Eleven impenetrable particles of unequal masses

Point particles of masses 3, 3, 3, 2, 4, 2, 3, 6, 6, 3 and 6 keep that order in a hard box of length 1. H = −Σ(1/mᵢ)∂ᵢ², and ψ vanishes at every contact, so this is a billiard in an 11-simplex. Bound its ground energy E, in units of π².

Bounds are rounded outwards (lower ones down, upper ones up). Percentages come from the printed bounds.

Equal masses m are free fermions with E = 506/m, and adding mass lowers E, so 253/3 ≤ E ≤ 253.

Let s₀, …, s₁₁ be the gaps. Their product φ is positive, and its local energy Hφ/φ, whose minimum is a lower bound (Barta), is 2/(3s₀s₁) + 2/(3s₁s₂) + 2/(3s₂s₃) + 1/(s₃s₄) + 1/(2s₄s₅) + 1/(s₅s₆) + 2/(3s₆s₇) + 1/(3s₇s₈) + 1/(3s₈s₉) + 2/(3s₉s₁₀) + 1/(3s₁₀s₁₁). Apply AM–GM with the weights (8, 6, 6, 8, 4, 8, 6, 5, 4, 6, 6)/67. The resulting monomial is least at s = (8, 14, 12, 14, 12, 12, 14, 11, 9, 10, 12, 6)/134, so π²E ≥ 8×67³/(6⁶·8⁸·9⁹·10¹⁰·11¹¹·12⁴⁸·14⁴²·16²⁰·18²⁴·24¹²·30⁵·36⁶)^(1/67), or E ≥ 91.95.

Dropping the kinetic energy of every (k + 1)-th particle turns it into a wall that may stand anywhere. A block between walls costs e/length², and by Hölder the blocks together cost at least (Σ∛e)³. Unequal blocks are triangles and tetrahedra, certified by finite elements. Their e and all cube roots are rounded down.

k | frozen particles | blocks' masses and e | cost
1 | 1, 3, 5, 7, 9, 11 | (3) 1/3; (2) 1/2; (2) 1/2; (6) 1/6; (3) 1/3 | (0.693 + 0.793 + 0.793 + 0.550 + 0.693)³ ≥ 43.68
1 | 2, 4, 6, 8, 10 | (3) 1/3; (3) 1/3; (4) 1/4; (3) 1/3; (6) 1/6; (6) 1/6 | (0.693 + 0.693 + 0.629 + 0.693 + 0.550 + 0.550)³ ≥ 55.21
2 | 1, 4, 7, 10 | (3, 3) 5/3; (4, 2) 1.821; (6, 6) 5/6; (6) 1/6 | (1.185 + 1.221 + 0.941 + 0.550)³ ≥ 59.18
2 | 2, 5, 8, 11 | (3) 1/3; (3, 2) 2.062; (2, 3) 2.062; (6, 3) 1.214 | (0.693 + 1.272 + 1.272 + 1.066)³ ≥ 79.67
2 | 3, 6, 9 | (3, 3) 5/3; (2, 4) 1.821; (3, 6) 1.214; (3, 6) 1.214 | (1.185 + 1.221 + 1.066 + 1.066)³ ≥ 93.45
3 | 1, 5, 9 | (3, 3, 2) 5.427; (2, 3, 6) 4.415; (3, 6) 1.214 | (1.757 + 1.640 + 1.066)³ ≥ 88.89
3 | 2, 6, 10 | (3) 1/3; (3, 2, 4) 4.873; (3, 6, 6) 3.054; (6) 1/6 | (0.693 + 1.695 + 1.450 + 0.550)³ ≥ 84.48
3 | 3, 7, 11 | (3, 3) 5/3; (2, 4, 2) 5.861; (6, 6, 3) 3.054 | (1.185 + 1.802 + 1.450)³ ≥ 87.35
3 | 4, 8 | (3, 3, 3) 14/3; (4, 2, 3) 4.873; (6, 3, 6) 2.964 | (1.671 + 1.695 + 1.436)³ ≥ 110.7

Each particle moves in k of its k + 1 rows, so E ≥ 43.68 + 55.21 ≥ 98.89, E ≥ (59.18 + 79.67 + 93.45)/2 ≥ 116.1 and E ≥ (88.89 + 84.48 + 87.35 + 110.7)/3 ≥ 123.8. From above, try Πsᵃ, with a power a for each gap.

gap | adjacent Σ1/m | a | Σ(1/m)/(2a − 1) | mean s
s₀ | 1/3 | 5/4 | 2/9 | 3.5/48 = 0.073
s₁ | 1/3 + 1/3 = 2/3 | 3/2 | 1/3 | 4/48 = 0.083
s₂ | 1/3 + 1/3 = 2/3 | 3/2 | 1/3 | 4/48 = 0.083
s₃ | 1/3 + 1/2 = 5/6 | 7/4 | 1/3 | 4.5/48 = 0.094
s₄ | 1/2 + 1/4 = 3/4 | 7/4 | 3/10 | 4.5/48 = 0.094
s₅ | 1/4 + 1/2 = 3/4 | 7/4 | 3/10 | 4.5/48 = 0.094
s₆ | 1/2 + 1/3 = 5/6 | 7/4 | 1/3 | 4.5/48 = 0.094
s₇ | 1/3 + 1/6 = 1/2 | 3/2 | 1/4 | 4/48 = 0.083
s₈ | 1/6 + 1/6 = 1/3 | 5/4 | 2/9 | 3.5/48 = 0.073
s₉ | 1/6 + 1/3 = 1/2 | 3/2 | 1/4 | 4/48 = 0.083
s₁₀ | 1/3 + 1/6 = 1/2 | 3/2 | 1/4 | 4/48 = 0.083
s₁₁ | 1/6 | 1 | 1/6 | 3/48 = 0.063

With Σ(2a + 1) = 48 and the fourth column's sum, Dirichlet's integral gives π²E ≤ 47×46×(593/180)/4. A polynomial factor improves on it:

degree | terms | E ≤ | excess over 123.8 | time
0 | 1 | 180.5 | 46% | 5 ms
1 | 12 | 179.2 | 45% | 6 ms
2 | 78 | 166.4 | 34% | 10 ms
3 | 364 | 162.8 | 32% | 0.3 s

So 123.8 ≤ E ≤ 162.8, where the lower bound is that of k = 3. The last trial state has the mean gaps (0.071, 0.089, 0.090, 0.097, 0.094, 0.094, 0.096, 0.081, 0.071, 0.080, 0.080, 0.057).